The best order of 5 unequal inverse-square repellers in a linear harmonic trap

5 classical particles move on the x axis: 4 of kind A (charge q = 1, trap energy 0.5x²) and 1 of kind B (charge q = 1, trap energy 0.5x² − 0.2x). A pair at distance r adds qq′/r². Find the order in the ground state, and enclose its energy E₀.

Bounds, including the cost of other orders, are rounded outwards (lower ones down, upper ones up), and the closest rival's energy down and its slack up. Percentages come from the printed bounds.

In a fixed order each pair energy is convex in x′ − x, so it lies above its tangent at trial positions, a constant force 2qq′/r³. The particles then decouple. With G the net force on one from the others and the linear term, minimizing kx²/2 − Gx, where k = q, gives E ≥ E_trial − Σ (kx − G)²/(2k) for that whole order. Take AAAAB at −2, −0.93, 0.03, 1, 2.09. For each later particle, a row gives the distance, the pair energy and the force on that particle.
A₁ | 1.07, 0.8734, 1.6326 | 2.03, 0.2427, 0.2391 | 3, 0.1111, 0.0741 | 4.09, 0.0598, 0.0292
A₂ | 0.96, 1.0851, 2.2606 | 1.93, 0.2685, 0.2782 | 3.02, 0.1096, 0.0726
A₃ | 0.97, 1.0628, 2.1914 | 2.06, 0.2356, 0.2288
A₄ | 1.09, 0.8417, 1.5444
particle | G | kx | slack
A₁ | −1.975 | −2 | 0.00031
A₂ | −0.9788 | −0.93 | 0.0012
A₃ | 0.0795 | 0.03 | 0.0012
A₄ | 0.9993 | 1 | 2.5×10⁻⁷
B₅ | 2.075 | 2.09 | 0.00011
The rows' pair energies sum to 1.287 + 1.4632 + 1.2984 + 0.8417, and the trap adds 4.6990. The minimum for AAAAB is therefore in [9.5864, 9.5893].

trial for AAAAB | lower | upper | gap/E₀
equal spacing 1 from −2, matched to the equilibrium | 8.96 | 9.64 | 7.1%
equilibrium rounded to 0.1 | 9.03 | 9.62 | 6.2%
equilibrium rounded to 0.01 | 9.5864 | 9.5893 | 0.030%
equilibrium rounded to 0.001 | 9.589083 | 9.589103 | 0.00021%

The closest rival, AAABA, taken at −1.99, −0.92, 0.04, 1.01, 2.06, has the unbalanced forces 0.014, −0.062, 0.026, 0.006, 0.016, so it can't go below its energy less its slack, 9.803 − 0.003 = 9.8. Certifying all 5 orders at their equilibria, in interval arithmetic, took under 0.01 s.
rank | order | spacings | E, at least
1 | AAAAB | 1.07, 0.96, 0.97, 1.09 | 9.589100
2 | AAABA | 1.07, 0.97, 0.97, 1.05 | 9.802
3 | AABAA | 1.07, 0.97, 0.95, 1.06 | 9.994
4 | ABAAA | 1.07, 0.95, 0.95, 1.06 | 10.186
5 | BAAAA | 1.04, 0.95, 0.95, 1.06 | 10.397
The first equilibrium's energy is at most 9.589101. So 9.589100 ≤ E₀ ≤ 9.589101, and the ground state is AAAAB. Any other order costs at least 0.21 more, about 2.2% of E₀.